Building the Kantorovich potential of five electrons on 9 sites of a simple cubic lattice

A finite lattice model has five electrons, at most two per site. The sites are A (2,0,0), B (1,1,0), C (2,1,0), D (0,0,1), E (1,0,1), F (2,0,1), G (2,1,1), H (2,2,1), J (2,1,2). The Coulomb pair energy 36/r is rounded to w = 36, 25, 21, 18, 16, 15, 13 at squared distances r² = 1, 2, 3, 4, 5, 6, 8. A pair on one site has w = 50. The mean occupations are ρ = A 0.6, B 0.8, C 0.5, D 0.4, E 1.1, F 0.4, G 0.5, H 0.3, J 0.4. A plan is a mixture of configurations (lists of occupied sites) with these means, and V is the least mean repulsion of any plan. No quantum state with these occupations has less.

The pair energies are
   A  B  C  D  E  F  G  H  J
A 50 25 36 16 25 36 25 16 16
B    50 36 21 25 21 25 21 16
C       50 15 21 25 36 25 18
D          50 36 18 16 13 15
E             50 36 25 16 21
F                50 36 18 25
G                   50 36 36
H                      50 25
J                         50

Given any potential u on the sites, call a configuration's repulsion minus its sum of u its net energy. If c is the lowest of the 882 net energies, averaging gives V ≥ c + Σ u_i ρ_i. Start from the Hartree potential Σ_j w_ij ρ_j, rounded: u = A 140, B 143, C 147, D 119, E 155, F 151, G 152, H 112, J 116. The lowest are ABDEG, ABEEG, with c = 239 − 140 − 143 − 119 − 155 − 152 = −470, so V ≥ −470 + 706.4 = 236.4.

If every lowest configuration has at most k electrons in a set S, but ρ(S) > k, raising u on S by δ gains δ(ρ(S) − k), until a fuller configuration ties. Each step scans many sets for an S with a large gain. It lists the configurations that are lowest, then one that ties with them soonest and its present net energy.
1. S = ACH has ρ = 1.4 but gets 1 from ABDEG, ABEEG. ACEEH has 3 there, at 251 − 140 − 147 − 155 − 155 − 112 = −458, so δ = 12/2 = 6. Now u = (146, 143, 153, 119, 155, 151, 152, 118, 116), c = −476, V ≥ 238.8.
2. S = J has ρ = 0.4 but gets none from ABDEG, ABEEG, ACEEH, BCEFH. ABCEJ has 1 there, at 239 − 146 − 143 − 153 − 155 − 116 = −474, so δ = 2. Now u = (146, 143, 153, 119, 155, 151, 152, 118, 118), c = −476, V ≥ 239.6.
3. S = DEFGHJ has ρ = 3.1 but gets at most 3 from ABCEJ, ABDEG, ABEEG, ACEEH, BCEFH, BCEFJ. CDEFH has 4 there, at 223 − 153 − 119 − 155 − 151 − 118 = −473, so δ = 3. Now u = (146, 143, 153, 122, 158, 154, 155, 121, 121), c = −485, V ≥ 239.9.
4. S = GHJ has ρ = 1.2 but gets 1 from ABDEG, ABEEG, ACEEH, BCEFH, BCEFJ, CDEFH. ABEGH has 2 there, at 239 − 146 − 143 − 158 − 155 − 121 = −484, so δ = 1. Now u = (146, 143, 153, 122, 158, 154, 156, 122, 122), c = −486, V ≥ 240.1.

The lowest configurations can now be mixed into ρ, and such a plan attains the bound:
probability | configuration | repulsion | sum of u
0.3 | ABDEG | 25 + 16 + 25 + 25 + 21 + 25 + 25 + 36 + 16 + 25 = 239 | 725
0.3 | BCEFJ | 36 + 25 + 21 + 16 + 21 + 25 + 18 + 36 + 21 + 25 = 244 | 730
0.1 | ABEGH | 25 + 25 + 25 + 16 + 25 + 25 + 21 + 25 + 16 + 36 = 239 | 725
0.1 | ABEGJ | 25 + 25 + 25 + 16 + 25 + 25 + 16 + 25 + 21 + 36 = 239 | 725
0.1 | ACEEH | 36 + 25 + 25 + 16 + 21 + 21 + 25 + 50 + 16 + 16 = 251 | 737
0.1 | CDEFH | 15 + 21 + 25 + 25 + 36 + 18 + 13 + 36 + 16 + 18 = 223 | 709
Hence V = 0.3·239 + 0.3·244 + 0.1·239 + 0.1·239 + 0.1·251 + 0.1·223 = 240.1, which is 112.75 below the mean field, ½Σ_ij w_ij ρ_i ρ_j = 352.85. Relative to that 112.75, the gap was 3.3% initially, 1.2% after step 1, 0.44% after step 2 and 0.18% after step 3.

Since c doesn't depend on ρ, the same u is a tangent bound for every other density:
charge moved | tangent bound | exact | an optimal plan
0.1 from G to E | 240.1 + 0.1·2 = 240.3 | 240.4 | 0.3 ABDEG + 0.3 BCEFJ + 0.1 ABEEG + 0.1 ABEHJ + 0.1 ACEEH + 0.1 CDEFH
0.2 from D to G | 240.1 + 0.2·34 = 246.9 | 247.3 | 0.3 BCEFJ + 0.2 ABEGH + 0.1 ABEEG + 0.1 ABEGG + 0.1 ABEGJ + 0.1 ACDEG + 0.1 CDEFH
0.3 from D to C | 240.1 + 0.3·31 = 249.4 | 250.6 | 0.2 ABCEJ + 0.2 ABEGG + 0.2 BCEFH + 0.2 BCEFJ + 0.1 ACDEG + 0.1 ACEEH
0.6 from A to D | 240.1 − 0.6·24 = 225.7 | 238.5 | 0.3 BCDEJ + 0.2 BDEFH + 0.1 BDEFG + 0.1 BDEGG + 0.1 BDEGJ + 0.1 CDEEG + 0.1 CDEFH